NH₃⁹⁺ as a kite: a lower bound from the local energy of a combination of Slater functions

An electron moves around these fixed nuclei, with positions (x, y, z) in bohr:
  1: charge 7 at (0.006, 0, 0)
  2: charge 1 at (−0.894, 0, 0)
  3: charge 1 at (−0.594, 0.3, 0)
  4: charge 1 at (−0.594, −0.3, 0)
E is the ground-state energy. In atomic units, without the constant repulsion between the nuclei, H = −∇²/2 + V, where V is the sum over the nuclei of −(charge)/(distance from the nucleus). Write Δ for ∇².
A variational calculation with many Gaussians gives E ≈ −28.620 (computed). The task is to prove a lower bound without a basis set.

Terms that are alike share a coefficient, and are written as sums:
  Σ is over all the nuclei
  Σ_A is over nucleus 1
  Σ_C is over nuclei 3 and 4
  Σ_K is over the pairs (2, 3) and (2, 4), 0.42 apart
  Σ_L is over the pair (3, 4), 0.60 apart
  Σ_M is over the pairs (1, 3) and (1, 4), 0.67 apart
  Σ_N is over the pair (1, 2), 0.90 apart
Inside a sum, a is the electron's distance from the first nucleus and b from the second. So |∇a| = 1 and Δa = 2/a, and c = ∇a·∇b is the cosine of the angle between the directions to the two nuclei. Also r² = x² + y² + z².

For a positive function P, which may have cusps but no kink across a surface, the local energy of φ = P is
  W = Hφ/φ = V − ΔP/(2P).
For any state ψ, integration by parts gives ⟨ψ|H − W|ψ⟩ = ∫|∇ψ − ψ∇φ/φ|²/2 ≥ 0, so E ≥ inf W (Barta's inequality). If P is a linear combination of fixed functions, W ≥ a given bound is one linear constraint on the coefficients for each point, so the best bound comes from linear programs, and needs no integrals. Only a few constraints are active. Adding a multiple of f to P changes W at the rate ((V − W)f − Δf/2)/P. The sum of these rates, weighted by the active constraints' Lagrange multipliers, is the rate at which the best bound starts to change, so it gives the coefficient's sign. The exception is an f that outgrows P far away, as a negative coefficient would then make P negative. Limits are for ε → 0⁺. Where W diverges, the constraint is that its leading coefficient is not negative, and the rates are those of that coefficient. The rates use the printed coefficients. Multipliers and optimized values are only computed. The multipliers add up to 1, apart from those where W diverges, and negligible ones are left out. “Proved” means that P > 0 and W ≥ the bound were verified for all configurations by interval arithmetic on boxes, with 1/r as a coordinate far away, and with each pole bounded through its coefficient. Proved bounds are rounded down, and the gaps and their percentages come from the bounds and E as printed.

Far away, W tends to −k²/2 if P falls off as exp(−kr), so the bound can only approach E if k ≤ √(−2E) ≈ 7.57. Start with equal orbitals on all the nuclei, P = Σ(exp(−6.8a)). At a nucleus, W has a pole with coefficient 6.8/P minus the charge. For one nucleus of each kind:
  nucleus 1: P ≈ 1.023, coefficient −0.353
  nucleus 2: P ≈ 1.114, coefficient 5.104
  nucleus 3: P ≈ 1.083, coefficient 5.279
A negative pole leaves W unbounded below, so this gives no bound.

Each new term comes from a scan of simple ones, with exponents and constants sized from the variational calculation. Every candidate in turn is added, with all the coefficients roughly optimized, and is set aside if that fails or makes them very large. One of the rest is picked by how close its bound comes to the computed E, with a penalty for a long formula. The other candidates shown are sampled afterwards, favouring those that gain, but leaving out any that beat it or nearly tie. Pairs of the candidates shown are tried too, though some may be skipped. A pair is kept only if it looks clearly better than those tried that include the term picked and have no tiny coefficient. The search also tries dropping a term that it added earlier. These tries are reported only when they are adopted.

Round 1. About 130 candidates are tried for a term βf, including these:
  f = Σ_C(a exp(−6.8a)), Δf = Σ_C((2/a − 27.2 + 46.24a) exp(−6.8a)). It outgrows P far away, so β ≥ 0.
  f = Σ_M(exp(−6.8a)/(0.2 + b)), Δf = Σ_M((−13.6/(a(0.2 + b)) + 46.24/(0.2 + b) − 2/(b(0.2 + b)²) + 13.6c/(0.2 + b)² + 2/(0.2 + b)³) exp(−6.8a)).
  f = Σ_A(exp(−6.8a)/(0.5 + a)), Δf = Σ_A((−13.6/(a(0.5 + a)) + 46.24/(0.5 + a) − 2/(a(0.5 + a)²) + 13.6/(0.5 + a)² + 2/(0.5 + a)³) exp(−6.8a)).
  f = Σ_M((a − b) exp(−6.8a)), Δf = Σ_M((2/a − 13.6(a − b)/a − 2/b + 13.6(c − 1) + 46.24(a − b)) exp(−6.8a)).
With all the coefficients optimized again:
  f | best β | bound
  Σ_C(a exp(−6.8a)) | no bound
  Σ_M(exp(−6.8a)/(0.2 + b)) | no bound
  Σ_A(exp(−6.8a)/(0.5 + a)) | 0.10 | −34
  Σ_M((a − b) exp(−6.8a)) | −0.21 | −37
Keep Σ_A(exp(−6.8a)/(0.5 + a)), so that P = Σ(exp(−6.8a)) + β Σ_A(exp(−6.8a)/(0.5 + a)).
With β = 0.2, E ≥ −34.6 is proved, which leaves a gap of 6.0 to the computed E.
At the optimum, the active constraints are:
  (1) (−0.23, 0, 0), 0.24 from nucleus 1: multiplier 1
  (2) (0.006 + ε, 0, 0), on nucleus 1: the coefficient of 1/ε in W, multiplier 0.2

Round 2. About 130 candidates are tried for a term γf, including these:
  f = Σ_K((b² − a²) exp(−20b)), Δf = Σ_K((40a²/b − 120b − 400a² + 80ac + 400b²) exp(−20b)).
  f = Σ_N(exp(−5.44a − 1.36b)), Δf = Σ_N((−10.88/a − 2.72/b + 1.8496(17 + 8c)) exp(−5.44a − 1.36b)).
  f = Σ_N(exp(−6.8a)/(0.2 + b)), Δf = Σ_N((−13.6/(a(0.2 + b)) + 46.24/(0.2 + b) − 2/(b(0.2 + b)²) + 13.6c/(0.2 + b)² + 2/(0.2 + b)³) exp(−6.8a)).
  f = Σ_K((b² − a²) exp(−10b)), Δf = Σ_K((20a²/b − 60b − 100a² + 40ac + 100b²) exp(−10b)).
With all the coefficients optimized again:
  f | rates at (1), (2) | weighted sum | best γ | bound
  Σ_K((b² − a²) exp(−20b)) | 0.015, 0.0000055 | 0.015 | no gain (meaning under about 1% of what is left to gain)
  Σ_N(exp(−5.44a − 1.36b)) | 5.1, −0.37 | 5.0 | 1.4 | −30.7
  Σ_N(exp(−6.8a)/(0.2 + b)) | 8.7, −0.29 | 8.6 | 0.83 | −30.6
  Σ_K((b² − a²) exp(−10b)) | 0.29, 0.0045 | 0.29 | 3.1 | −33.4
Keep Σ_N(exp(−6.8a)/(0.2 + b)), so that P = Σ(exp(−6.8a)) + β Σ_A(exp(−6.8a)/(0.5 + a)) + γ Σ_N(exp(−6.8a)/(0.2 + b)).
With γ = 0.8 and β = 0.3, E ≥ −30.6 is proved, which leaves a gap of 2.0.
At the optimum, the active constraints are:
  (1) (0.13, 0, 0), 0.12 from nucleus 1: multiplier 0.61
  (2) (−0.17, 0.22, 0), 0.28 from nucleus 1: multiplier 0.39

Round 3. About 130 candidates are tried for a term δf, including these:
  f = Σ_L(exp(−6.8b)/(0.5 + a) + exp(−6.8a)/(0.5 + b)), Δf = Σ_L((−13.6/(a(0.5 + b)) + 46.24/(0.5 + b) − 2/(b(0.5 + b)²) + 13.6c/(0.5 + b)² + 2/(0.5 + b)³) exp(−6.8a) + (−13.6/(b(0.5 + a)) + 46.24/(0.5 + a) − 2/(a(0.5 + a)²) + 13.6c/(0.5 + a)² + 2/(0.5 + a)³) exp(−6.8b)).
  f = Σ_K(exp(−6.8b)/(0.5 + a)), Δf = Σ_K((−13.6/(b(0.5 + a)) + 46.24/(0.5 + a) − 2/(a(0.5 + a)²) + 13.6c/(0.5 + a)² + 2/(0.5 + a)³) exp(−6.8b)).
  f = Σ_M(b exp(−6.8a)), Δf = Σ_M((2/b − 13.6b/a + 46.24b − 13.6c) exp(−6.8a)). It outgrows P far away, so δ ≥ 0.
  f = Σ_K(exp(−5a − 5b)), Δf = Σ_K((−10/a − 10/b + 50 + 50c) exp(−5a − 5b)).
With all the coefficients optimized again:
  f | rates at (1), (2) | weighted sum | best δ | bound
  Σ_L(exp(−6.8b)/(0.5 + a) + exp(−6.8a)/(0.5 + b)) | −0.38, −1.4 | −0.78 | −0.36 | −30.27
  Σ_K(exp(−6.8b)/(0.5 + a)) | −0.33, −1.5 | −0.79 | −0.63 | −29.94
  Σ_M(b exp(−6.8a)) | 6.3, −2.1 | 3.0 | 5.2 | −29.55
  Σ_K(exp(−5a − 5b)) | −0.017, −0.25 | −0.11 | −1.2 | −30.44
Keep Σ_M(b exp(−6.8a)), so that P = Σ(exp(−6.8a)) + β Σ_A(exp(−6.8a)/(0.5 + a)) + γ Σ_N(exp(−6.8a)/(0.2 + b)) + δ Σ_M(b exp(−6.8a)).
With δ = 5, γ = 16 and β = 2.1, E ≥ −29.56 is proved, which leaves a gap of 0.94.

So far, P = Σ(exp(−6.8a)) + 2.1 Σ_A(exp(−6.8a)/(0.5 + a)) + 16 Σ_N(exp(−6.8a)/(0.2 + b)) + 5 Σ_M(b exp(−6.8a))
gives E ≥ −29.56. The gap is 3.3% of the binding energy, −E.

The search went further, and tried other values of k. Those steps are left out, as each gained little or was not proved, but they did lead to a better bound. The best one proved is E ≥ −29.32, which leaves a gap of 0.70, and comes from
  P = Σ(exp(−6.8a)) + 2 Σ_A(exp(−6.8a)/(0.5 + a)) + 6 Σ_N(exp(−6.8a)/(0.2 + b)) + 0.6 Σ_M(b exp(−6.8a)) − 40z² exp(−10√(0.1 + r²)) + 14 Σ_A(exp(−6.8a)).